A particle in an octomino

· A · · ·
· B C D ·
E F · G H

A to H are unit squares. Bound the lowest eigenvalue λ of the continuum −∇² in the lettered region, with ψ = 0 on its walls. How is the kinetic energy shared between the directions?

Bounds, including the ranges in percent, are rounded outwards (lower ones down, upper ones up). Gaps and those ranges come from the printed bounds.

Enlarging the region lowers λ, so the enclosing 5×3 box gives λ ≥ π²(1/25 + 1/9) ≥ 1.491. Rounding it into a disc of the same area 8 also lowers it (Faber–Krahn), so λ ≥ 2.4048²π/8 ≥ 2.271. Along a wall-to-wall chord of length ℓ, the kinetic energy is at least π²/ℓ² per unit probability. Summed over the axis-parallel chords through a point, 1/ℓ² is 1/9 + 1/9 = 2/9 in B; 1/9 + 1/4 = 13/36 in D and F; 1/4 + 1/4 = 1/2 in G; 1/9 + 1 = 10/9 in A and C; 1/4 + 1 = 5/4 in E and H. So λ ≥ 2π²/9 ≥ 2.193.

The inscribed 1×3 rectangle ABF gives λ ≤ 10π²/9 ≤ 10.97. A better trial state mixes the normalized ground states of four rectangles, each extended by zero: u₁ on ABF (1×3, level 10.97), u₂ on BCD (3×1, level 10.97), u₃ on DG (1×2, level 12.34) and u₄ on EF (2×1, level 12.34). Where they overlap, (∫uᵢuⱼ, ∫∇uᵢ·∇uⱼ) is (0.256, 0.563) for u₁u₂; (0.214, 0.767) for u₁u₄ and u₂u₃. These are rounded to the safe side, and ψ = 10u₁ + 10u₂ + 3u₃ + 3u₄ has ∫ψ² ≥ 294.88 and ∫|∇ψ|² ≤ 2620.76, so λ ≤ 8.888.

Hersch's method gives each shared edge its own number p, and adds p∫ψ² over that edge to the energy on one side and −p∫ψ² on the other, which changes nothing in total. Each square then separates into intervals with these Robin coefficients at their ends (∞ at walls), and λ is at least the lowest square's level. The table gives each interval's two coefficients and its ground state, with rounded constants and coordinates measured within the square, and adds up the exact levels, each rounded down.

square | x ends: ground state | y ends: ground state | level ≥
A | (∞, ∞): sin(πx) | (−1.9, ∞): sinh(1.80(1−y)) | 9.86 − 3.24 = 6.62
B | (∞, 1.6): sin(2.20x) | (0.5, 1.9): cos(1.32y − 0.36) | 4.83 + 1.75 = 6.58
C | (−1.6, −0.5): cosh(1.77(1−x) − 0.29) | (∞, ∞): sin(πy) | −3.15 + 9.86 = 6.71
D | (0.5, ∞): sin(1.84(1−x)) | (0.5, ∞): sin(1.84(1−y)) | 3.37 + 3.37 = 6.74
E | (∞, −1.9): sinh(1.80x) | (∞, ∞): sin(πy) | −3.24 + 9.86 = 6.62
F | (1.9, ∞): sin(2.27(1−x)) | (∞, −0.5): sin(1.17y) | 5.14 + 1.35 = 6.49
G | (∞, 1.9): sin(2.27x) | (∞, −0.5): sin(1.17y) | 5.14 + 1.35 = 6.49
H | (−1.9, ∞): sinh(1.80(1−x)) | (∞, ∞): sin(πy) | −3.24 + 9.86 = 6.62

Hence λ ≥ 6.49, set by F and G. Subdividing tightens this. Each row below uses the optimal p on its grid for the lower bound, and Rayleigh–Ritz with piecewise biquadratic functions for the upper one. Graded parts grow as 1:3:5:… from both ends.

parts per side | numbers p | functions | lower | upper | gap/upper | time
1 | 7 | 15 | 6.60 | 7.92 | 17% | 5 ms
2 equal | 46 | 93 | 6.97 | 7.78 | 10% | 10 ms
4 equal | 220 | 441 | 7.31 | 7.70 | 5.1% | 20 ms
8 equal | 952 | 1905 | 7.50 | 7.68 | 2.3% | 70 ms
8 graded | 952 | 1905 | 7.574 | 7.658 | 1.1% | 70 ms
16 graded | 3952 | 7905 | 7.630 | 7.655 | 0.33% | 0.4 s

The certificate's 6.49 closes 78% of the gap between Faber–Krahn's 2.271 and the upper bound 7.655.

Let T be the ground state's kinetic energy along the x axis. Multiplying that term by t is the same as dividing lengths along the axis by √t, and the new level is at most 7.655 + (t − 1)T.

t | lower | upper | hence
0.25 | 3.2016 | 3.2109 | T ≤ 5.94
0.64 | 5.820 | 5.848 | T ≤ 5.10
0.81 | 6.742 | 6.777 | T ≤ 4.81
1.21 | 8.397 | 8.443 | T ≥ 3.53
1.44 | 9.083 | 9.131 | T ≥ 3.24
4 | 13.230 | 13.266 | T ≥ 1.85

With 7.630 ≤ λ ≤ 7.655, T is 46% to 64% of λ along x (the best trial state has 54.7%).